Error bounds on the double occupancy of O1 in 1,4-dioxin

1,4-Dioxin, C₄H₄O₂, is the planar ring O–CH–CH–O–CH–CH, numbered 1 to 6 in that order. The ring atoms lie on a circle in the yz plane, with z pointing from its centre to O1 and numbers increasing from +z towards +y, and outside bonds are radial. Its bonds, and their symmetric copies, are O1–C2 = 1.37, C2–C3 = 1.34 and C–H = 1.09 Å. Ĥ is the Coulomb Hamiltonian of 8 π electrons (36 more are frozen) in 6 orbitals: π₁² π₂² π₃² π₄² of Hartree–Fock (RHF) in cc-pVDZ, and the 2 virtual π combinations closest to the STO-3G space. Its rounded integrals define a finite-basis problem, not the continuum one. Energies are in mEh, with totals counted from E(RHF) = −303.454 Eh. The Fock levels are π₁ −643 (30% each on O1 and O4), π₂ −576 (43% each on O1 and O4), π₃ −397, π₄ −287 (20% each on O1 and O4), π₅ 248 and π₆ 340. Percentages are uncertified weights of orbitals on atoms and, below, of vectors in excitations i → a of the RHF determinant (only the largest are listed).

ψ is the lowest of 33 ¹Ag states (in D₂h), and A is the double occupancy of O1, n↑n↓ in its atomic π orbital, averaged over its D₂h images. Operators are projected on these states. Atomic orbitals are the valence STO-3G functions, projected on the active orbitals and Löwdin-orthogonalized. Enclose ⟨A⟩ in ψ from the means E, a and standard deviations σ, Δ of Ĥ, A in trial states φ: the normalized Møller–Plesset wavefunctions through a given order. A sharp floor under the second level may be used. Bounds are rounded outwards. Widths are taken from the printed bounds; other table entries, intermediate steps and diagnostics use unrounded values.

As an exception, ratios quoted in the text come from the printed numbers. Bounds on sin θ are rounded up, and the worst-case cos θ down.

On the ¹Ag states, verified factorizations give A₋ = 0 ≤ A ≤ A₊ = 1. The determinant's Δ² = 0.226² is 96% π₂ → π₆, and its σ² = 207² is 35% π₃ π₄ → π₅ π₆, 15% π₃² → π₅² and 13% π₄² → π₆². The second ¹Ag level (44% π₄² → π₅²), rounded down, is β = 343. A verified Cholesky factorization of Ĥ − β plus a rank-one term proves that only ψ lies below it (this step needs the whole matrix, and is not timed below).

Write ψ = φ cos θ + χ sin θ, with χ ⊥ φ. Any admixture of levels above β adds to the spread of φ's energy, so (Temple, Eckart) tan θ ≤ σ/(β − E), which for order 1 is 89.78/(343 + 43.7): at worst, sin θ = 0.2262 and cos θ = 0.9740. If B ⪰ 0 has mean b in φ, Cauchy–Schwarz gives ⟨B⟩ ≥ ⟨ψ|B|φ⟩²/b ≥ (b cos θ − Δ sin θ)²/b for a positive bracket (Weinhold). Here a = 0.871 and Δ = 0.2296. For B = A the bracket is 0.871×0.9740 − 0.2296×0.2262 = 0.796, so ⟨A⟩ ≥ 0.796²/0.871 ≈ 0.72. For B = 1 − A the bracket is 0.129×0.9740 − 0.2296×0.2262 = 0.074, so ⟨A⟩ ≤ 1 − 0.074²/0.129 ≈ 0.96.

The same steps for each trial state, with the milliseconds taken to find it, give:
φ | dimension | ms | E | σ | a | Δ | sin θ ≤ | lower | upper
RHF | 1 | <0.1 | 0.0 | 207 | 0.875 | 0.226 | 0.516 | 0.45 | A₊
order 1 | 16 | 0.1 | −43.7 | 89.8 | 0.871 | 0.230 | 0.227 | 0.72 | 0.96
order 2 | 33 | 0.2 | −52.0 | 42.3 | 0.870 | 0.232 | 0.107 | 0.81 | 0.92
order 3 | 33 | 0.2 | −53.8 | 21.3 | 0.870 | 0.232 | 0.0537 | 0.842 | 0.894
order 4 | 33 | 0.3 | −54.2 | 10.7 | 0.870 | 0.232 | 0.0270 | 0.856 | 0.883
order 6 | 33 | 0.3 | −54.3 | 2.41 | 0.8702 | 0.232 | 0.00607 | 0.8673 | 0.8730
order 8 | 33 | 0.4 | −54.3 | 0.429 | 0.8703 | 0.232 | 0.00109 | 0.8697 | 0.8708

The RHF value, 0.87462, is first excluded by order 6, and order 8 proves that correlation in this space lowers ⟨A⟩ by 0.0038 to 0.0050. The width at order 8 is 25% of 0.00432, the distance from RHF's 0.87462 to the uncertified true 0.87030.

Diagonalization (uncertified) gives E₀ = −54.34 and ⟨A⟩ = 0.87030, and locates the slack. For some of the trial states, the table compares the bound on sin θ that an exact E₀ would allow with the true value, and then shows what the error χ is made of and how much it changes ⟨A⟩:
φ | E − E₀ | Eckart's √((E − E₀)/(β − E₀)) | true sin θ | χ | unsigned cosine of χ and (A − a)φ | linear term, sin 2θ ⟨χ, Aφ⟩ | ⟨A⟩ − a
order 1 | 11 | 0.17 | 0.12 | 90% doubles | 0.021 | −0.0012 | −0.0012
order 2 | 2.3 | 0.077 | 0.056 | 78% doubles | 0.033 | 0.00085 | 0.00077
order 3 | 0.52 | 0.037 | 0.026 | 66% doubles | 0.065 | 0.00079 | 0.00075
order 4 | 0.12 | 0.018 | 0.012 | 54% doubles | 0.091 | 0.00050 | 0.00048
order 6 | 0.0048 | 0.0035 | 0.0022 | 66% quadruples | 0.11 | 0.00011 | 0.00011

At order 2, the bound on sin θ is 1.9 times the truth: it allows for an error only 397 above E₀, while the root-mean-square excitation is 755. For order 2, (A − a)φ is 90% singles and χ mainly doubles, and taking the two as parallel overstates the linear term 30-fold.

With order 8's sin θ ≤ 0.00109, other observables are bounded too:
observable | range | RHF | a | Δ | lower | upper
electric field gradient at O1, Σq(3x² − r²)/r⁵ over all other charges q, about that nucleus, averaged over its D₂h images (in a.u.) | [−2.65, 4.89] | −1.7123 | −1.7158 | 1.17 | −1.7183 | −1.7132
π population of O1, the number of electrons in its atomic orbital, averaged over its D₂h images | [0, 2] | 1.8704 | 1.8686 | 0.236 | 1.8680 | 1.8692